Levels of a spiked oscillator, bounded by its classical partition function

In the continuum in three dimensions, H = −∇² + V(r) (ħ = 1, mass ½), with V(r) = r² + 0.1/r³. Bound the lowest level E for ℓ = 0, 1, 2, 3, 4, 6 and 9, from integrals of the Boltzmann factor e^(−tV). Errors, in brackets, are relative to the kinetic energy.

Bounds are rounded outwards (lower ones down, upper ones up). Errors come from the printed numbers, unless stated otherwise.

Dividing out r^ℓ makes each of these levels a ground state in D = 3 + 2ℓ dimensions. There the classical partition function is Z = cJ/t^(D/2), with J = ∫r^(D−1) e^(−tV) dr and c = 2^(1−D)/Γ(D/2). Golden–Thompson gives e^(−tE) ≤ Z for every t (Symanzik's bound). One can instead bound the kinetic energy by the density's entropy (log-Sobolev), and then use Gibbs' variational principle. That raises the bound to E ≥ (D ln(e/2) − ln Z)/t, which is exact for an oscillator. For comparison, Hardy's inequality gives E ≥ min[V + 0.25(D − 2)²/r²]. From above, ψ = e^(−tV/2) has the energy ⟨V⟩ + 0.25t²⟨V′²⟩, where V′ = 2r − 0.3/r⁴. Integrals are enclosed in interval arithmetic, and errors are measured from the middle of a validated node count's interval.

For ℓ = 0, D = 3, c = 1/(2√π) and 3.369 < E < 3.370, with a kinetic energy near 1.39.
- Hardy's inequality gives the minimum of V + 0.25/r², at r ≈ 0.81, so E ≥ 1.22 (155%).
- Symanzik, at t = 1.5: J ≈ 0.1669 and ln Z ≈ −3.664, so E ≥ 2.44 (67%).
- Log-Sobolev, at t = 1.1: J ≈ 0.3091, so tE is at least about 0.921 + 2.583, and E ≥ 3.18 (14%). Numerically, Gibbs' step causes 48% of the unrounded error.
- The trial state, at t = 0.79: ⟨V⟩ ≈ 2.177 and ⟨V′²⟩ ≈ 9.7884, so E ≤ 3.71 (24%).

The log-Sobolev bound in the other sectors:
ℓ | c | t | J | ln Z | lower
1 | 1/(12√π) | 1.02 | 0.59315490 | −3.6290779 | 5.0620 (0.39%)
2 | 1/(120√π) | 1.006 | 1.580212 | −4.923235 | 7.02903 (0.023%)
3 | 1/(1680√π) | 1.003 | 5.640646 | −6.282395 | 9.01701 (0.0028%)
4 | 1/(30240√π) | 1.002 | 25.590406 | −7.6580573 | 11.011415 (0.00053%)
6 | 1/(17297280√π) | 1.0006 | 925.474385 | −10.41261696 | 15.0064054 (0.000047%)
9 | 1/(670442572800√π) | 1.0003 | 562850.8485 | −14.565948409 | 21.00355655 (4.8×10⁻⁶%)

The other two lower bounds, the trial state's upper bound, and the true level with its uncertified kinetic energy:
ℓ | Hardy | Symanzik | trial state | E between | ⟨T⟩
1 | 3.05 (83%) | 3.76 (54%) | 5.136 (2.6%) | 5.07156 and 5.07157 | 2.45
2 | 5.02 (58%) | 5.19 (53%) | 7.0379 (0.23%) | 7.029816 and 7.029817 | 3.48
3 | 7.01 (45%) | 6.64 (53%) | 9.0183 (0.026%) | 9.017136 and 9.017137 | 4.49
4 | 9.01 (36%) | 8.10 (53%) | 11.01166 (0.0039%) | 11.0114438 and 11.0114440 | 5.49
6 | 13.00 (27%) | 11.04 (53%) | 15.006429 (0.00027%) | 15.00640889 and 15.00640890 | 7.50
9 | 19.0 (19%) | 15.4 (53%) | 21.0035591 (0.000020%) | 21.0035570 and 21.0035571 | 10.5

Hardy beats Symanzik for ℓ = 3, 4, 6 and 9, but never beats log-Sobolev here.